Weighted clusters for the spin-1/2 XY model on the body-centred tetragonal lattice, J = (−1, −0.5), Δ = 0

Spins 1/2 sit on the infinite body-centred tetragonal lattice (square layers, each over the squares' centres of the last). Its 3D cell has one site (A), and A(0,0,1) is A shifted by (0,0,1) cells. Each cell's six bonds form two symmetry classes:
class 1, J₁ = −1: A–A(0,0,1), A–A(1,−1,0) (in a layer, making sheets)
class 2, J₂ = −0.5: A–A(1,0,0), A–A(0,1,0), A–A(1,0,1), A–A(0,1,1) (between layers, making a connected net)
H = Σ J (SˣᵢSˣⱼ + SʸᵢSʸⱼ + Δ SᶻᵢSᶻⱼ) counts each bond once, with Δ = 0 and ħ = 1. Bound the ground-state energy per site, e.

Bounds are rounded outwards (lower ones down, upper ones up). Gaps and percentages come from the printed numbers.

Let t₁, t₂ be the means of ⟨SˣSˣ + SʸSʸ⟩ over each class and z₁, z₂ those of ⟨SᶻSᶻ⟩ over each class. Then e = −2t₁ − 2t₂. One bond splits by its total Sᶻ, with levels −0.5, 0.5, 0 in class 1; −0.25, 0.25, 0 in class 2. Term by term, e ≥ −2 × 0.5 − 4 × 0.25 = −2.0000.

Any state bounds e from above. These repeat a unit along the given cell vectors, perhaps with commuting or disjoint gates on top, so that interval arithmetic can evaluate them on the infinite lattice.
optimized unit | repeated by | e ≤
one unentangled spin | (1,0,0) (0,1,0) (0,0,1) | −1 + 10⁻⁶
one spin with 6 commuting gates exp(−iθSᶻSᶻ), one a bond, in local axes | (1,0,0) (0,1,0) (0,0,1) | −1.0301
one 16-site cluster | (3,−1,0) (1,−2,1) (0,2,2) | −1.0152
one 16-site cluster joined by four 4-site gates | (2,1,1) (2,−2,0) (1,0,3) | −1.0236

For Anderson's cluster bound, spread one cell's total couplings, −2 for t₁, −2 for t₂, 0 for z₁ and 0 for z₂, over the matching terms in a cluster, to make an operator W. Averaged over its symmetry copies, ⟨W⟩ = e in the ground state, so e ≥ λ for its lowest eigenvalue λ. The weights can be tuned, and other terms added with weights that cancel over equivalent places, since neither changes that average. These are six of 50 clusters tried with tuned weights, each the best trade-off of bound and simplicity in its size range, except V, picked as a weaker contrast:
I, a triangle with two of its 22 neighbours: A, A(1,0,0), A(0,1,0), A(0,0,−1), A(0,0,1)
II, a triangle with four of its 22 neighbours: A, A(1,0,0), A(0,1,0), A(0,0,−1), A(0,0,1), A(1,0,1), A(0,1,1)
III, A with eight of its twelve neighbours: A, A(0,0,−1), A(1,−1,0), A(−1,1,0), A(1,0,0), A(0,1,0), A(−1,0,−1), A(0,−1,−1), A(0,0,1)
IV, a triangle with eight of its 22 neighbours: A, A(1,0,0), A(0,1,0), A(0,0,−1), A(1,0,1), A(0,1,1), A(1,−1,0), A(−1,1,0), A(−1,0,−1), A(0,−1,−1), A(0,0,1)
V, a class-1 square with eight of its 26 neighbours: A, A(0,0,1), A(1,−1,1), A(1,−1,0), A(1,0,0), A(−1,0,0), A(0,1,1), A(0,−1,1), A(0,−1,−1), A(1,−2,0), A(1,0,2), A(2,−1,1)
VI, a triangle with eleven of its 22 neighbours: A, A(1,0,0), A(0,1,0), A(0,0,−1), A(1,1,1), A(1,0,1), A(0,1,1), A(0,0,1), A(1,−1,0), A(−1,1,0), A(−1,0,−1), A(0,−1,−1), A(−1,0,0), A(0,−1,0)

The table has certified lower bounds on e, with the number of free weights in brackets. The gap is from a row's best bound to the best trial state's energy, relative to that energy's magnitude, 1.0301.
cluster | sites | bonds by class | equal weights | tuned weights | added pair terms | added four-site terms | gap | seconds
I | 5 | 3+4 | −1.2383 | −1.2120 (6) | none free | −1.2115 (8) | 18% | <0.1
II | 7 | 6+8 | −1.1688 | −1.1579 (6) | none free | −1.1578 (15) | 12% | 0.3
III | 9 | 6+12 | −1.1479 | −1.1163 (10) | −1.1160 (16) | −1.1160 (127) | 8.3% | 1
IV | 11 | 9+18 | −1.1263 | −1.0958 (28) | −1.0954 (46) | not run | 6.3% | 2
V | 12 | 4+16 | −1.1288 | none free | −1.1254 (2) | −1.1254 (3) | 9.3% | 1
VI | 14 | 12+28 | −1.1154 | −1.0831 (12) | −1.0821 (22) | not run | 5.0% | 7
On VI, tuned weights close 38% of the gap from −1.1154 and added pair terms 1.2%. The 11 sites of IV beat the 12 of V by 0.03.

Number the sites of III from 1 to 9. Each row's terms share its weight evenly.
for | terms | equal weight | mean in a ground state of that W | tuned weight
t₁ | 1–2 | −1/3 | 0.281 | −0.688
t₁ | 1–3, 1–4 | −2/3 | 0.287 | −1.227
t₁ | 1–9 | −1/3 | 0.289 | −0.553
t₁ | 5–6, 7–8 | −2/3 | 0.334 | 0.468
t₂ | 1–5, 1–6, 1–7, 1–8 | −2/3 | 0.256 | −2.86
t₂ | 2–5, 2–6, 2–7, 2–8 | −2/3 | 0.276 | 0.533
t₂ | 3–5, 3–8, 4–6, 4–7 | −2/3 | 0.283 | 0.327
z₁ | 1–2 | 0 | −0.037 | −0.195
z₁ | 1–3, 1–4 | 0 | −0.043 | −0.241
z₁ | 1–9 | 0 | −0.049 | −0.059
z₁ | 5–6, 7–8 | 0 | −0.087 | 0.495
z₂ | 1–5, 1–6, 1–7, 1–8 | 0 | −0.018 | −0.939
z₂ | 2–5, 2–6, 2–7, 2–8 | 0 | −0.036 | 0.593
z₂ | 3–5, 3–8, 4–6, 4–7 | 0 | −0.046 | 0.346
Equal weights let t₁ be 0.281 on 1–2 but 0.334 on the equivalent 5–6. Tuning gives these two terms the weights −0.69 and 0.23, and both means become 0.279 in a mixture of the tuned W's lowest states. For total Sᶻ = 1/2, 3/2, 5/2, 7/2, 9/2, W's lowest levels are −1.1163, −1.0426, −0.8831, −0.5996, 0.0000. With these rounded weights, interval Cholesky factorization proves W ≥ −1.1163, so e ≥ −1.1163.

The best lower bound is the table's entry for VI with added pair terms, whose certificate isn't printed. So −1.0821 ≤ e ≤ −1.0301, which is 0.0301 to 0.0821 below the unentangled state's −1. Quantum Monte Carlo on 1000 sites at temperature 1/40 gives an uncertified −1.0338 ± 0.0004, 93% of the way from the lower bound to the upper.
uncertified mean | optimum of cluster VI | best trial state | difference × coefficient in e
t₁ | 0.2761 | 0.2616 | 0.0290
t₂ | 0.2649 | 0.2535 | 0.0228
z₁ | −0.0270 | −0.0179 | 0.0000
z₂ | −0.0167 | −0.0093 | 0.0000
The last column adds up to 0.0518, which differs from cluster VI's gap of 0.0520 as its optimum's means are only approximate.

Retuning cluster IV, without added terms, at other values of Δ gives these bounds, beside its uncertified means:
Δ | e ≥ | t₁ | t₂ | z₁ | z₂
−0.6 | −1.1577 | 0.28 | 0.27 | −0.03 | −0.02
−0.4 | −1.1366 | 0.28 | 0.27 | −0.03 | −0.02
−0.2 | −1.1160 | 0.28 | 0.27 | −0.03 | −0.02
0.2 | −1.0759 | 0.28 | 0.27 | −0.03 | −0.02
0.4 | −1.0564 | 0.28 | 0.27 | −0.03 | −0.02
0.8 | −1.0184 | 0.27 | 0.27 | −0.02 | −0.02
Used as a trial state at another Δ, the original ground state has energy e + (−2z₁ − 2z₂)(Δ), which can't be below that row's bound. Since e ≤ −1.0301, Δ = 0.8 gives 2z₁ + 2z₂ ≤ (−1.0184 + 1.0301)/(−0.8) ≤ −0.014 and Δ = −0.6 gives 2z₁ + 2z₂ ≥ (−1.1577 + 1.0301)/0.6 ≥ −0.213.